Raising a lower bound with dressed operators: 4 electrons in 3 orbitals of nitrosamine with its H4–N1–N2–O dihedral at 0°

Nitrosamine (H₂N₂O, SMILES NN=O, with its heavy atoms numbered from the left), with its H4–N1–N2–O dihedral at 0°. Bond lengths in Å: N1–N2 1.31; N2–O 1.22. We keep 4 electrons in 3 localized RHF/cc-pVDZ orbitals, and freeze the other 20. Filled in the mean field: 1 = π(N2–O), 2 = p(O). Empty: 3 = π*(N1–N2–O).

Let a_p and b_p remove an up and a down electron from orbital p, and E_pq = a_p†a_q + b_p†b_q. Then H = Σ h_pq E_pq + ½ Σ (pq|rs) (E_pq E_rs − δ_qr E_ps) is defined by these rounded integrals, with h_pq = h_qp and (pq|rs) = (qp|rs) = (rs|pq). Any others are set to zero. That can drop small repulsion integrals, apart from their mean field, which we add to h. With that and the rounding, this H is only a model of the active space. Energies are in millihartree.
h11 = −2331, h22 = −2452, h33 = −1622, h13 = −366
(11|11) = 608, (11|22) = 600, (11|33) = 521, (22|22) = 772, (22|33) = 467, (33|33) = 573
(12|12) = 27, (13|13) = 152, (23|23) = 12
(11|13) = 82, (22|13) = 151, (33|13) = −45
(12|23) = 17

E₀ is the lowest energy of this finite-basis H for 4 electrons with total spin 0. ⟨H⟩ is linear in the moments γ_pq = ⟨E_pq⟩ and Γ(pq|rs) = ⟨E_pq E_rs⟩ − δ_qr γ_ps, the spin-free one- and two-electron reduced density matrices (RDMs). As H is real, we can take the state to be real, with γ_pq = γ_qp and Γ(pq|rs) = Γ(rs|pq) = Γ(qp|sr). Minimizing ⟨H⟩ over all values of the moments that meet a chosen set of necessary conditions is a semidefinite program, and gives a lower bound (the variational 2-RDM method, or bootstrap).

Our operators are the excitations E_pq, the triplet excitations M_pq = √6 b_p†a_q, the singlet pairs S_pq = b_q a_p + b_p a_q, the triplet pairs T_pq = √6 a_q a_p, the hole pairs S† and T†, and c_p = √2 a_p and c†. The square roots only clear fractions. Averaging a state over all directions of its spin leaves γ and Γ unchanged, so we always do so, for trial states too. Then γ and Γ determine the averages of our operators' products. Normal ordering gives
⟨E_pq†E_rs⟩ = δ_pr γ_qs + Γ(qp|rs)
⟨M_pq†M_rs⟩ = 3δ_pr γ_qs − Γ(qp|rs) − 2Γ(qs|rp)
⟨S_pq†S_rs⟩ = Γ(pr|qs) + Γ(ps|qr)
⟨T_pq†T_rs⟩ = Γ(pr|qs) − Γ(ps|qr)
⟨c_p†c_q⟩ = γ_pq
For holes, add 2δ_pq w_rs + 2δ_rs w_pq − δ_ps w_rq − δ_rq w_ps to each Γ(pq|rs), where w = δ − γ.

The N-representability conditions that we impose are:
- Sum rules, two for the number of electrons and one for the total spin: Σ γ_pp = 4, Σ_r Γ(pq|rr) = 3γ_pq and Σ_r Γ(pr|rq) = 0.
- Box bounds: 0 ≤ γ_pp ≤ 2, 0 ≤ Γ(pp|qq) ≤ 4, and any other γ is within ±1 and Γ within ±2.
- ⟨A†A⟩ ≥ 0 for each single operator A above.
- The square O†O has ⟨O†O⟩ ≥ 0 for every real combination O of the operators in a chosen basis, so that their moment matrix ⟨A†B⟩ is positive semidefinite. It has a block for each type of operator, and the constant 1 counts as type E. Complete blocks give the P (S, T), Q (S†, T†) and G (E, M) conditions. With only two holes, Q alone would already be exact.

This H is small enough to diagonalize, so we do that first. To make a trial state, we take the main kets of the exact lowest state, and optimize and round their amplitudes. This trial state, which we don't normalize, gives an upper bound. In its kets, pq creates the singlet pair a_p†b_q† + a_q†b_p†, and pp creates a_p†b_p†.
ψ = 200|11 22⟩ − 36|22 33⟩ − 9|13 22⟩ − 2|11 33⟩
Its energy is U ≈ −5867.402, and its correlation energy, counted from its first ket, is 27. The orbitals hold 1.93, 2.00 and 0.07 electrons. By the gap we mean U minus the lower bound, and by a gain or loss a rise or fall of the lower bound. We also solve with complete blocks beforehand, and use that bound and E₀ to judge our progress and decide when to stop.

We start with an empty basis. The bound is then −7142.

The solver's cost grows with the size of the moment matrix, so here we add dressed operators: fixed combinations of up to 6 terms, each of which takes only one row. To find candidates, we take the matrix that each block would have if it were complete, as 1 − θ times its value at the minimizer plus θ times its value in ψ. We search it for small submatrices with a negative eigenvalue, and round the lowest eigenvectors of the most promising. There are three ways to use each: imposing only its own square, adding it to the basis as one operator, so that it can mix with the others in its block, and adding each of its terms separately. Each way includes the one before. At each step we try each candidate as one operator, and keep the one that gains most. Afterwards we compare the three ways for the winner and a random sample of the others. Choices are made before rounding, and ties or very near ties are broken arbitrarily. Gains, losses and computed bounds follow from the rounded gaps, so a very small gain or loss shows as zero. Moments, matrix entries, weights and other diagnostics are each rounded from unrounded values, so they can disagree in the last digits, or show as zero when small. Numbers are computed in floating point unless they are called proved. Proved bounds are rounded outwards, and the windows between them come from the printed numbers, as do percentages. By the minimizer we mean the optimal moments, taken near their analytic centre if they aren't unique.

The dual solution is a certificate: it writes ⟨H⟩ as the bound plus nonnegative terms, such as weighted squares. A term's slack is its value in ψ, so the slacks add up to the gap and show where the bound, or ψ, falls short. In a tight certificate, an operator's square can therefore have a large weight only if the operator nearly annihilates ψ. A certificate's split into squares isn't unique, so squares that we quote in different places can come from different splits.

Step 1. The gap is 1275. We try 14 candidates, and show 5.
The off-diagonal moments that lower the minimizer's energy most, relative to ψ, are Γ(13|22) = −2 (−0.14 in ψ; coefficient 302 in ⟨H⟩, counting every term with this moment), Γ(13|13) = −2 (−0.35 in ψ; coefficient 152 in ⟨H⟩) and Γ(13|33) = 2 (0.02 in ψ; coefficient −90 in ⟨H⟩).
The minimizer has Γ(12|12) = −2 (0.00 in ψ; coefficient 27 in ⟨H⟩), γ11 = 2, γ22 = 2, Γ(11|11) = 2 and Γ(22|22) = 2. For O = S11† + S22†,
⟨O†O⟩ = [4 − 4γ11 + 2Γ(11|11)] + [4 − 4γ22 + 2Γ(22|22)] + 4Γ(12|12) = 0.00 + 0.00 − 8.00 = −8.00, against 0.14 in ψ.
θ | O | ⟨O†O⟩ | in ψ | gain from its square | as one operator | as separate terms
0 | M13 − 0.7 M22 + 0.7 M33 | −17 | 0.1 | 702 | 702 | 850
0 | M13 + M33 | −12 | 0.1 | 508 | 508 | 508
0.7 | S33 − 0.8 S13 + 0.3 S11 | −8.4 | 0.09 | 964 | 964 | 1002
0 | S11† + S22† | −8.0 | 0.14 | 54 | 54 | 54
0.7 | S12† + S23† | −8.0 | 0 | 344 | 344 | 344
We keep S33 − 0.8 S13 + 0.3 S11. To see why S33 and S11 go together, note that S33|22 33⟩ = S11|11 22⟩. These kets have amplitudes −36 and 200 in ψ, so they cancel in S33 + 0.18 S11. Its square averages to 0.0004 in ψ, against 0.13 for S33 alone.

Step 2. The gap is 311. We try 18 candidates, and show 5.
Terms with most slack, taking at most one from each block: 58(2 + Γ(13|22)) has 108; 34(2 + Γ(12|32)) has 68.
The minimizer has Γ(12|32) = −2 (0.00 in ψ; coefficient 34 in ⟨H⟩), Γ(23|23) = −2 (−0.02 in ψ; coefficient 12 in ⟨H⟩), Γ(13|33) = −1.24 (0.02 in ψ; coefficient −90 in ⟨H⟩), Γ(11|33) = 0, Γ(13|31) = 0, Γ(22|22) = 2 and Γ(33|33) = 0. For O = S13 + S33 + 0.8 S22,
⟨O†O⟩ = [Γ(11|33) + Γ(13|31)] + 2Γ(33|33) + 1.28Γ(22|22) + 4Γ(13|33) + 3.2Γ(12|32) + 3.2Γ(23|23) = 0.00 + 0.00 + 2.56 − 4.96 − 6.40 − 6.40 = −15.20, against 2.7 in ψ.
θ | O | ⟨O†O⟩ | in ψ | gain from its square | as one operator | as separate terms
0.7 | E12 + E21 + E23 + 0.4 E32 | −14 | 0.4 | 131 | 131 | 198
0 | S33 + 0.8 S22 + 0.6 S13 + 0.5 S11 | −14 | 2.8 | 56 | 86 | 127
0 | S13 + S33 + 0.8 S22 | −15 | 2.7 | 54 | 76 | 127
0.7 | S33 + 0.7 S13 + 0.4 S22 + 0.3 S11 | −10 | 0.6 | 61 | 106 | 127
0.7 | S13 + S33 + 0.5 S22 | −12 | 1.2 | 64 | 73 | 127
We keep E12 + E21 + E23 + 0.4 E32. Since E23 puts an electron into the nearly full p(O), it nearly annihilates ψ, and its square averages to only 0.0002 there.

Step 3. The gap is 179.7. We try 20 candidates, and show 6.
The minimizer has γ13 = −1 (−0.07 in ψ; coefficient −732 in ⟨H⟩), γ11 = 2 and γ33 = 0. For O = c3 + 0.4 c1,
⟨O†O⟩ = γ33 + 0.16γ11 + 0.8γ13 = 0.00 + 0.32 − 0.80 = −0.48, against 0.32 in ψ.
θ | O | ⟨O†O⟩ | in ψ | gain from its square | as one operator | as separate terms
0 | M12 − M21 | −12 | 0.2 | 5.4 | 5.4 | 5.4
0 | S33 + 0.7 S11 + 0.7 S22 | −11 | 3.0 | 9.1 | 9.9 | 70.4
0.7 | S33 + 0.4 S11 + 0.3 S22 | −5.6 | 0.53 | 13.4 | 15.3 | 70.4
0.7 | T23 − 0.2 T12 | −1.0 | 0.35 | 59.5 | 59.5 | 59.5
0 | c3 + 0.4 c1 | −0.48 | 0.32 | 41.3 | 41.3 | 49.0
0 | c1† − 0.4 c3† | −0.48 | 0.32 | 42.0 | 42.0 | 59.5
We keep T23 − 0.2 T12. Since T23 takes an electron from the nearly empty π*(N1–N2–O), it nearly annihilates ψ, and its square averages to only 0.20 there.

Step 4. The gap is 120.2. We try 18 candidates, and show 6.
Slack in each block or other part of the certificate, leaving out any that rounds to zero: box bounds 76, single operators 1, E 6, S 11, T 26.
Terms with most slack: 19(2 + Γ(13|22)) has 35; the square of T23 − 0.2 T12 with weight 76 has 26; 13(2 + Γ(13|13)) has 22.
The minimizer has Γ(13|22) = −2 (−0.14 in ψ; coefficient 302 in ⟨H⟩). For A = T23 and B = T12,
⟨A†A⟩ = Γ(22|33) − Γ(23|32) = 0.24618
⟨A†B⟩ = Γ(12|23) − Γ(13|22) = 1.19083, ⟨B†B⟩ = Γ(11|22) − Γ(12|21) = 5.7538
So O = A − 0.21B has ⟨O†O⟩ = −0.00023, against 0.37 in ψ.
θ | O | ⟨O†O⟩ | in ψ | gain from its square | as one operator | as separate terms
0 | E13 + 0.9 E33 + 0.8 E31 | −6.2 | 0.81 | 29.4 | 29.4 | 30.0
0.7 | E13 − 0.7 E11 + 0.7 E22 + 0.6 E31 | −10 | 0.4 | 28.3 | 28.3 | 79.0
0.7 | E13 − 0.7 E11 + 0.7 E22 | −4.9 | 0.16 | 13.8 | 13.8 | 37.6
0 | M23 + 0.9 M12 − 0.8 M21 − 0.8 M32 | −40 | 3.5 | 10.5 | 10.5 | 48.7
0.7 | M23 + 0.9 M12 − 0.8 M21 − 0.5 M32 | −33 | 1.4 | 10.1 | 10.1 | 48.7
0 | T23 − 0.21 T12 | −0.00023 | 0.37 | 0.0 | 0.0 | 0.0
We keep E13 + 0.9 E33 + 0.8 E31.

Step 5. The gap is 90.8. We try 20 candidates, and show 4.
The minimizer has Γ(12|32) = 2 (0.00 in ψ; coefficient 34 in ⟨H⟩) and Γ(12|12) = −2 (0.00 in ψ; coefficient 27 in ⟨H⟩). For A = S22†, B = S13†, C = S11† and D = S33†,
⟨A†A⟩ = 4 − 4γ22 + 2Γ(22|22) = 0
⟨A†B⟩ = 2Γ(12|32) = 4, ⟨B†B⟩ = 2 − γ11 − γ33 + Γ(11|33) + Γ(13|31) = 0
⟨A†C⟩ = 2Γ(12|12) = −4, ⟨B†C⟩ = −2γ13 + 2Γ(11|13) = 0.53, ⟨C†C⟩ = 4 − 4γ11 + 2Γ(11|11) = 0.49
⟨A†D⟩ = 2Γ(23|23) = −4, ⟨B†D⟩ = −2γ13 + 2Γ(13|33) = 1.89, ⟨C†D⟩ = 2Γ(13|13) = −1.39, ⟨D†D⟩ = 4 − 4γ33 + 2Γ(33|33) = 3.51
So O = A − 0.7B + 0.6C + 0.6D has ⟨O†O⟩ = −17, against 0.8 in ψ.
θ | O | ⟨O†O⟩ | in ψ | gain from its square | as one operator | as separate terms
0.7 | E12 + 0.8 E21 − 0.8 E23 − 0.4 E32 | −8.2 | 0.31 | 2.2 | 4.3 | 24.3
0 | E13 + 0.4 E22 | −0.71 | 0.60 | 19.8 | 28.9 | 29.8
0 | S22† − 0.7 S13† + 0.6 S11† + 0.6 S33† | −17 | 0.8 | 7.8 | 7.8 | 68.8
0 | c3 + 0.4 c1 | −0.11 | 0.32 | 0.1 | 0.1 | 0.2
We keep E13 + 0.4 E22.

If a square averages to −v at the minimizer, forcing it up to zero should raise the bound by about kv²/2, where k is its stiffness. A new operator often gains more than that, since it allows other squares too. One extra solve gives the stiffness of every square: 1/k = gᵀ(∇²Φ)⁻¹g, where g is the gradient of that average with respect to the independent moments, and Φ = −μ Σ log det is the interior-point solver's barrier, summed over the blocks and scalar inequalities, at the central path's point with μ = gap/200. These estimates can be a poor guide, so we leave them out at steps where box bounds account for much of the gap, and out of a step's table if that has an estimate far above the gap.

Step 6. The gap is 61.9. We try 18 candidates, and show 5.
Terms with most slack: the square of T23 − 0.2 T12 with weight 60 has 21; the square of E13 + 0.33 E22 + 0.16 E33 + 0.14 E31 with weight 34 has 12; the square of S33 − 0.8 S13 + 0.3 S11 with weight 118 has 11.
The minimizer has Γ(11|13) = −2 (−0.09 in ψ; coefficient 164 in ⟨H⟩), γ11 = 1.75, γ13 = −0.81, γ33 = 0.25, Γ(11|11) = 1.75, Γ(11|33) = 0 and Γ(13|31) = 0. For O = M11 − 0.9 M13,
⟨O†O⟩ = [3γ11 − 3Γ(11|11)] + 0.81[3γ33 − 2Γ(11|33) − Γ(13|31)] − 1.8[3γ13 − 3Γ(11|13)] = 0.00 + 0.61 − 6.43 = −5.82, against 0.08 in ψ.
θ | O | ⟨O†O⟩ | in ψ | k | kv²/2 | gain from its square | as one operator | as separate terms
0.7 | M21 − 0.9 M12 + 0.2 M32 | −11 | 0.3 | 0.57 | 34 | 5.0 | 5.0 | 6.3
0 | M11 − 0.9 M13 | −5.8 | 0.08 | 2.6 | 44 | 2.1 | 2.1 | 2.1
0 | S33 + 0.8 S22 + 0.7 S11 | −8.0 | 3.5 | 1.0 | 32 | 5.8 | 6.0 | 33.4
0 | S13 + 0.7 S11 | −3.9 | 1.7 | 3.6 | 27 | 1.6 | 21.0 | 23.5
0 | S13† + 0.9 S11† | −3.9 | 0.05 | 5.6 | 43 | 2.1 | 2.1 | 2.1
We keep S13 + 0.7 S11.

Step 7. The gap is 40.9. We try 17 candidates, and show 5.
The minimizer has Γ(12|32) = 2 (0.00 in ψ; coefficient 34 in ⟨H⟩), γ22 = 2, γ33 = 0, Γ(12|21) = −2 and Γ(23|32) = 0. For O = E12 − E23,
⟨O†O⟩ = [γ22 + Γ(12|21)] + [γ33 + Γ(23|32)] − 2Γ(12|32) = 0.00 + 0.00 − 4.00 = −4.00, against 0.07 in ψ.
θ | O | ⟨O†O⟩ | in ψ | gain from its square | as one operator | as separate terms
0 | E12 − E23 | −4.0 | 0.07 | 7.6 | 10.2 | 12.8
0.7 | M12 + 0.9 M23 − 0.8 M21 − 0.4 M32 | −29 | 0.9 | 7.8 | 7.8 | 15.3
0 | S13 − 0.6 S22 | −3.4 | 1.4 | 5.3 | 8.7 | 12.4
0 | S22† + 0.7 S11† − 0.6 S13† + 0.4 S33† | −14 | 0.2 | 8.1 | 8.1 | 40.8
0.7 | S22† + 0.7 S11† − 0.7 S13† + 0.3 S33† | −14 | 0.1 | 7.8 | 7.8 | 40.8
We keep E12 − E23.

Step 8. The gap is 30.7. We try 20 candidates, and show 6.
Slack by part: box bounds 0.9, single operators 5.6, E 21.7, S 2.5.
Terms with most slack: the square of E13 + 0.43 E33 + 0.38 E31 + 0.21 E22 with weight 70 has 16.
The minimizer has γ33 = 0 (0.07 in ψ), γ11 = 2, Γ(11|33) = 0, Γ(13|13) = −0.33 and Γ(13|31) = 0. For O = M13 − 0.2 M31,
⟨O†O⟩ = [3γ33 − 2Γ(11|33) − Γ(13|31)] + 0.04[3γ11 − 2Γ(11|33) − Γ(13|31)] + 1.2Γ(13|13) = 0.000 + 0.240 − 0.396 = −0.156, against 0.002 in ψ.
θ | O | ⟨O†O⟩ | in ψ | k | kv²/2 | gain from its square | as one operator | as separate terms
0 | E13 + 0.2 E31 | −0.051 | 0.0089 | 550 | 0.7 | 0.7 | 12.7 | 14.4
0 | M13 − 0.2 M31 | −0.16 | 0.002 | 63 | 0.8 | 0.7 | 0.7 | 2.7
0 | S33 + 0.5 S13 + 0.1 S11 | −0.16 | 0.041 | 76 | 1.0 | 2.5 | 2.5 | 2.5
0 | S11† − 0.8 S13† + 0.2 S33† | −0.57 | 0.001 | 6.3 | 1.0 | 1.1 | 1.1 | 24.5
0 | c3 + 0.04 c1 | −0.0028 | 0.064 | 630 | <0.1 | 0.1 | 0.1 | 0.1
0 | c1† − 0.04 c3† | −0.0028 | 0.064 | 2400 | <0.1 | 0.2 | 0.2 | 0.2
We keep E13 + 0.2 E31. Note that E13|22 33⟩ = E31|11 22⟩. These kets have amplitudes −36 and 200 in ψ, so they cancel in E13 + 0.18 E31. Its square averages to 0.0081 in ψ, against 0.070 for E13 alone.

Step 9. The gap is 18.01. We try 14 candidates, and show 5.
The minimizer has Γ(23|23) = 0.62 (−0.02 in ψ; coefficient 12 in ⟨H⟩), Γ(11|33) = 0.02, Γ(12|32) = 0.01, Γ(13|31) = 0.02, Γ(13|33) = −0.06, Γ(22|22) = 2 and Γ(33|33) = 0. For O = S33 + 0.3 S13 − 0.3 S22,
⟨O†O⟩ = 2Γ(33|33) + 0.09[Γ(11|33) + Γ(13|31)] + 0.18Γ(22|22) + 1.2Γ(13|33) − 1.2Γ(23|23) − 0.36Γ(12|32) = 0.00 + 0.00 + 0.36 − 0.07 − 0.74 + 0.00 = −0.45, against 0.53 in ψ.
θ | O | ⟨O†O⟩ | in ψ | k | kv²/2 | gain from its square | as one operator | as separate terms
0 | E21 + E23 | −0.66 | <0.001 | 15 | 3.3 | 3.24 | 7.27 | 8.47
0 | M11 + M13 | −2.3 | 0.29 | 1.0 | 2.6 | 2.48 | 2.48 | 2.88
0 | S33 + 0.3 S13 − 0.3 S22 | −0.45 | 0.53 | 5.1 | 0.52 | 0.50 | 3.67 | 5.40
0.7 | S33 + 0.15 S11 − 0.1 S22 | −0.22 | 0.051 | 100 | 2.4 | 3.53 | 5.23 | 5.40
0 | S11† − S13† | −1.5 | 0.20 | 2.2 | 2.5 | 2.48 | 2.48 | 2.88
We keep E21 + E23.

Step 10. The gap is 10.74. We try 10 candidates, and show 5.
Slack by part: box bounds 0.3, single operators 4.6, E 4.9, S 0.9.
The minimizer has Γ(33|33) = 0 (0.06 in ψ), Γ(23|23) = −0.27 (−0.02 in ψ; coefficient 12 in ⟨H⟩), Γ(13|13) = −0.44 (−0.35 in ψ; coefficient 152 in ⟨H⟩), Γ(11|11) = 1.88, Γ(12|12) = −0.02 and Γ(22|22) = 2. For O = S33 + 0.2 S11 + 0.1 S22,
⟨O†O⟩ = 2Γ(33|33) + 0.08Γ(11|11) + 0.02Γ(22|22) + 0.8Γ(13|13) + 0.4Γ(23|23) + 0.08Γ(12|12) = 0.00 + 0.15 + 0.04 − 0.35 − 0.11 + 0.00 = −0.27, against 0.035 in ψ.
θ | O | ⟨O†O⟩ | in ψ | k | kv²/2 | gain from its square | as one operator | as separate terms
0.7 | E13 + 0.64 E11 − 0.6 E22 + 0.5 E33 + 0.2 E31 | −0.11 | 0.002 | 58 | 0.35 | 0.79 | 1.01 | 1.02
0 | M13 − 0.2 M31 | −0.30 | 0.002 | 210 | 9.5 | 8.87 | 8.87 | 8.88
0 | M13 + 0.3 M22 − 0.2 M31 | −0.35 | 0.002 | 73 | 4.5 | 6.17 | 6.17 | 8.93
0 | S33 + 0.2 S11 + 0.1 S22 | −0.27 | 0.035 | 180 | 6.6 | 2.14 | 2.41 | 7.77
0 | S11† + 0.2 S33† | −0.20 | 0.002 | 480 | 10 | 8.87 | 8.87 | 8.88
We keep M13 − 0.2 M31. Note that M13|22 33⟩ = −M31|11 22⟩. These kets have amplitudes −36 and 200 in ψ, so they cancel in M13 − 0.18 M31. Its square averages to 0 in ψ, against 0.19 for M13 alone.

Step 11. The gap is 1.871. We try 13 candidates, and show 4.
Terms with most slack: the square of E23 + 0.96 E21 + 0.2 E12 + 0.1 E32 with weight 60 has 1.31.
The minimizer has Γ(23|23) = −0.19 (−0.02 in ψ; coefficient 12 in ⟨H⟩), Γ(11|11) = 1.92, Γ(12|12) = −0.03, Γ(13|13) = −0.370, Γ(22|22) = 2 and Γ(33|33) = 0.071. For O = S33 + 0.2 S11 + 0.1 S22,
⟨O†O⟩ = 2Γ(33|33) + 0.08Γ(11|11) + 0.02Γ(22|22) + 0.8Γ(13|13) + 0.4Γ(23|23) + 0.08Γ(12|12) = 0.142 + 0.154 + 0.040 − 0.296 − 0.076 − 0.002 = −0.038, against 0.035 in ψ.
θ | O | ⟨O†O⟩ | in ψ | k | kv²/2 | gain from its square | as one operator | as separate terms
0.7 | E21 − E23 | −0.026 | 0.0004 | 31 | 0.010 | 0.024 | 0.218 | 0.218
0.7 | M23 + 0.7 M21 − 0.04 M32 | −0.092 | 0.0054 | 12 | 0.051 | 0.064 | 0.064 | 0.299
0 | S33 + 0.2 S11 + 0.1 S22 | −0.038 | 0.035 | 230 | 0.17 | 0.196 | 0.368 | 0.492
0.7 | S33 + 0.18 S11 + 0.04 S22 | −0.024 | 0.0038 | 240 | 0.069 | 0.092 | 0.319 | 0.492
We keep S33 + 0.2 S11 + 0.1 S22.

With 11 dressed operators, the bound is −5868.905 and the gap is 1.503. We stop here to keep the program small. The operators' squares alone would leave a gap of 57.3, and their separate terms (16 operators) would leave 0.520.
For comparison, a greedy search with up to 11 plain operators picks these, with the gap after each: S11, S13 and S33 → 272.8; S22 → 184.0; S12† and S23† → 51.4; M12 and M21 → 21.00; S11† and S33† → 3.57; M23 → 1.604.

Completing every block, which gives all of P, Q and G, would leave a gap of 0.004. Adding the T1 and T2 conditions as well, ⟨O†O + OO†⟩ ≥ 0 for every cubic O, would leave 0.004.

The sum-of-squares certificate for the conditions that we chose, rounded to rational numbers and verified in exact arithmetic, proves E₀ ≥ −5868.906. These are some of its main squares:
weight | operator | slack
195 | E13 + 0.18 E31 + 0.05 E22 + … | 0.24
76 | S33 − 0.97 S13 + 0.13 S11 + … | 0.03
56 | E21 + 0.98 E23 + 0.24 E12 + 0.09 E32 | 1.12
35 | M13 − 0.2 M31 | 0.08

With the trial state, we have proved −5868.906 ≤ E₀ ≤ −5867.402, a window of 1.504, or 5.6% of ψ's correlation energy. Our earlier diagonalization gave E₀ ≈ −5867.406, so the lower bound is off by 1.500 and the upper by 0.004.